Casimir inequalities for a spin-½ Heisenberg strip with two sites, one triangle and one square per cell

Each cell n ∈ ℤ has spins aₙ and bₙ of length ½ (ħ = 1), and

H = Σₙ [3 (aₙ·bₙ + aₙ·aₙ₊₂ + bₙ·bₙ₊₂) + 2 aₙ·aₙ₊₁].

Bound the ground-state energy per cell, e, in exact rationals by adding angular momenta.

Bounds and percentage ranges are rounded outwards (lower ends down, upper ends up), but a fraction's decimal after ≈ is rounded to the nearest. The gap and percentages come from the printed bounds.

Averaged over n, let x = ⟨aₙ·bₙ⟩, y = ⟨aₙ·aₙ₊₁⟩, z = ⟨aₙ·aₙ₊₂⟩ and u = ⟨bₙ·bₙ₊₂⟩, so that e = 3x + 2y + 3z + 3u. A block here is two groups of spins, with one coupling inside each and one between them. The pairs in a group of total length A add up to [A(A + 1) − Σs(s + 1)]/2, and groups of lengths A ≥ B have a scalar product in [−B(A + 1), AB]. A block's lowest level, averaged over its images under the lattice's symmetries, is a linear inequality on the means, and a linear program combines these.

Single bonds give x ≥ −3/4, y ≥ −3/4, z ≥ −3/4 and u ≥ −3/4, so e ≥ −9/4 − 3/2 − 9/4 − 9/4 = −33/4 = −8.25.

Blocks of three spins:
- b₃·(b₁ + a₃) ≥ −½×(1 + 1), so x + u ≥ −1 (the last optimum had −3/2).
- (a₁ + a₂ + a₃)² ≥ 3/4 (spin ½ or more) puts its three pairs' sum at or above (3/4 − 3×3/4)/2, so 2y + z ≥ −3/4 (was −9/4).
- a₃·(a₁ + a₅) ≥ −½×(1 + 1), so z ≥ −1/2 (was −3/4).
Then e = 3(x + u) + (2y + z) + 2z ≥ −3 − 3/4 − 1 = −19/4 = −4.75. An optimal point is x = −1/2, y = −1/8, z = −1/2, u = −1/2.

Blocks of four spins:
- a₃·(a₁ + b₃ + a₅) ≥ −½×(3/2 + 1), so x + 2z ≥ −5/4 (was −3/2).
- b₃·(b₁ + a₃ + b₅) ≥ −½×(3/2 + 1), so x + 2u ≥ −5/4 (was −3/2).
Then e = (x + 2z) + (x + u) + (x + 2u) + (2y + z) ≥ −5/4 − 1 − 5/4 − 3/4 = −17/4 = −4.25. An optimal point is x = −3/4, y = −1/4, z = −1/4, u = −1/4. Such blocks of five or six gain nothing in x, y, z and u alone.

Bring in the uncoupled p = ⟨aₙ·bₙ₊₁ + bₙ·aₙ₊₁⟩/2, which must cancel in the end:
- With a₂ + a₃ of length 0 or 1, (a₂ + a₃)·(a₁ + b₂ + b₃ + a₄) + 3 a₂·a₃ is at least 0 − 9/4 = −9/4 or −3 + 3/4 = −9/4, so 2x + 5y + 2z + 2p ≥ −9/4.
- With b₁ + b₃ of length 0 or 1, −2 a₂·(b₁ + b₃) + b₁·b₃ is at least 0 − 3/4 = −3/4 or −1 + 1/4 = −3/4, so u − 4p ≥ −3/4.
Then e = (1/4)(2x + 5y + 2z + 2p) + (17/16)(x + 2z) + (23/16)(x + 2u) + (3/8)(2y + z) + (1/8)(u − 4p) ≥ −9/16 − 85/64 − 115/64 − 9/32 − 3/32 = −65/16 = −4.0625. An optimal point is x = −3/8, y = −5/32, z = −7/16, u = −7/16, p = 5/64.

Bring in the uncoupled q = ⟨aₙ·bₙ₊₂ + bₙ·aₙ₊₂⟩/2, r = ⟨aₙ·aₙ₊₃⟩ and t = ⟨aₙ·aₙ₊₄⟩, which must cancel in the end:
- With a₁ + a₂ + b₃ + a₄ + a₅ of length ½, 3/2 or 5/2, 5 a₃·(a₁ + a₂ + b₃ + a₄ + a₅) + a₁·a₂ + a₁·b₃ + a₁·a₄ + a₁·a₅ + a₂·b₃ + a₂·a₄ + a₂·a₅ + b₃·a₄ + b₃·a₅ + a₄·a₅ is at least −15/4 − 3/2 = −21/4, −25/4 + 0 = −25/4 or −35/4 + 5/2 = −25/4, so 5x + 12y + 11z + 2p + 2q + 2r + t ≥ −25/4.
- (a₁ + b₁ + a₂)² ≥ 3/4 (spin ½ or more) puts its three pairs' sum at or above (3/4 − 3×3/4)/2, so x + y + p ≥ −3/4.
- With a₁ + b₃ + a₅ of length ½ or 3/2, 3 a₃·(a₁ + b₃ + a₅) + a₁·b₃ + a₁·a₅ + b₃·a₅ is at least −9/4 − 3/4 = −3 or −15/4 + 3/4 = −3, so 3x + 6z + 2q + t ≥ −3.
- (b₁ + a₃ + b₃)² ≥ 3/4 (spin ½ or more) puts its three pairs' sum at or above (3/4 − 3×3/4)/2, so x + u + q ≥ −3/4.
- With a₁ + a₂ + a₄ + a₅ of length 0, 1 or 2, −4 b₃·(a₁ + a₂ + a₄ + a₅) + a₁·a₂ + a₁·a₄ + a₁·a₅ + a₂·a₄ + a₂·a₅ + a₄·a₅ is at least 0 − 3/2 = −3/2, −2 − 1/2 = −5/2 or −4 + 3/2 = −5/2, so 2y + z − 8p − 8q + 2r + t ≥ −5/2.
- With a₁ + a₂ + b₃ of length ½ or 3/2, −3 a₅·(a₁ + a₂ + b₃) + a₁·a₂ + a₁·b₃ + a₂·b₃ is at least −3/4 − 3/4 = −3/2 or −9/4 + 3/4 = −3/2, so y + p − 2q − 3r − 3t ≥ −3/2.
Then e = (7/50)(5x + 12y + 11z + 2p + 2q + 2r + t) + (1/15)(x + y + p) + (1/10)(x + 2z) + (1/5)(3x + 6z + 2q + t) + (22/15)(x + 2u) + (1/15)(x + u + q) + (3/50)(2y + z − 8p − 8q + 2r + t) + (2/15)(y + p − 2q − 3r − 3t) ≥ −7/8 − 1/20 − 1/8 − 3/5 − 11/6 − 1/20 − 3/20 − 1/5 = −233/60 ≈ −3.8833. An optimal point is x = −3/4, y = −1/15, z = −1/4, u = −1/4, p = 1/15, q = 1/4, r = 1/12, t = 1/4.

All two-group blocks of up to six among nine consecutive spins (ordered a₁, b₁, a₂, …), with 13 unknowns, give e ≥ −3.8680 from 11 inequalities, a separate certificate that is not printed. The uncoupled p, q, r and t were picked with hindsight, by trying subsets of the means in this program's certificate.

From above, take products of blocks in which two groups at full length are coupled to their least total spin. The projection theorem gives the moments, and a bond between blocks has their product. Periods of 1, 2, 3 and 4 cells were searched.
- Single spins, repeated every four cells: point a₁, b₂, b₃, a₄ up and b₁, a₂, a₃, b₄ down. Then x = −1/4, y = (−2×1/4 + 2×1/4)/4 = 0, z = −1/4 and u = −1/4, so e ≤ −9/4 = −2.25.
- Pairs: nothing lower was found.
- Up to four spins, repeated every four cells: couple a₁ + b₃ (spin 1) with b₁ + a₃ (spin 1) to a singlet, so that, for example, ⟨a₁·b₁⟩ = −1/2; likewise a₂ + b₄ with b₂ + a₄. Then x = −1/2, y = 0, z = (−2×1/2 + 2×0)/4 = −1/4 and u = (−2×1/2 + 2×0)/4 = −1/4, so e ≤ −3.

Numerically, weighted clusters of 13 spins certify e ≥ −3.685 (20 s for the best cluster tried), and a matrix-product state of bond dimension 32 certifies e ≤ −3.486 (1 s). The gap between the rational bounds −3.8680 (from all two-group blocks) and −3 is 0.868, about 25% of |e| ≈ 3.486. By the numerical bounds, the rational lower bound's own error is 21 to 45% of that gap.

The matrix-product state has x = −0.4664, y = −0.0335, z = −0.3340, u = −0.3396, p = 0.0191, q = 0.2101, r = 0.0393 and t = 0.1253 (uncertified). Its excess over −233/60, which includes its own error, is the sum of each inequality's slack times its multiplier:

inequality | slack | multiplier | product
5x + 12y + 11z + 2p + 2q + 2r + t ≥ −25/4 | 0.5043 | 7/50 | 0.0706
x + y + p ≥ −3/4 | 0.2692 | 1/15 | 0.0179
x + 2z ≥ −5/4 | 0.1156 | 1/10 | 0.0116
3x + 6z + 2q + t ≥ −3 | 0.1423 | 1/5 | 0.0285
x + 2u ≥ −5/4 | 0.1044 | 22/15 | 0.1531
x + u + q ≥ −3/4 | 0.1541 | 1/15 | 0.0103
2y + z − 8p − 8q + 2r + t ≥ −5/2 | 0.4693 | 3/50 | 0.0282
y + p − 2q − 3r − 3t ≥ −3/2 | 0.5716 | 2/15 | 0.0762

These products, from the rounded means, add up to 0.3964.

With coupling J on the x, z and u bonds, e = Jx + 2y + Jz + Ju. Keep to coupled pairs. Other blocks then matter too:
- a₂·(a₁ + a₃) ≥ −½×(1 + 1), so y ≥ −1/2.
- a₂·(a₁ + b₂ + a₃) ≥ −½×(3/2 + 1), so x + 2y ≥ −5/4.

J | optimal x, y, z, u | e ≥
0 to 2/3 | −1/4, −1/2, 1/4, −1/2 | −1 − (1/2)J
2/3 to 8 | −3/4, −1/4, −1/4, −1/4 | −1/2 − (5/4)J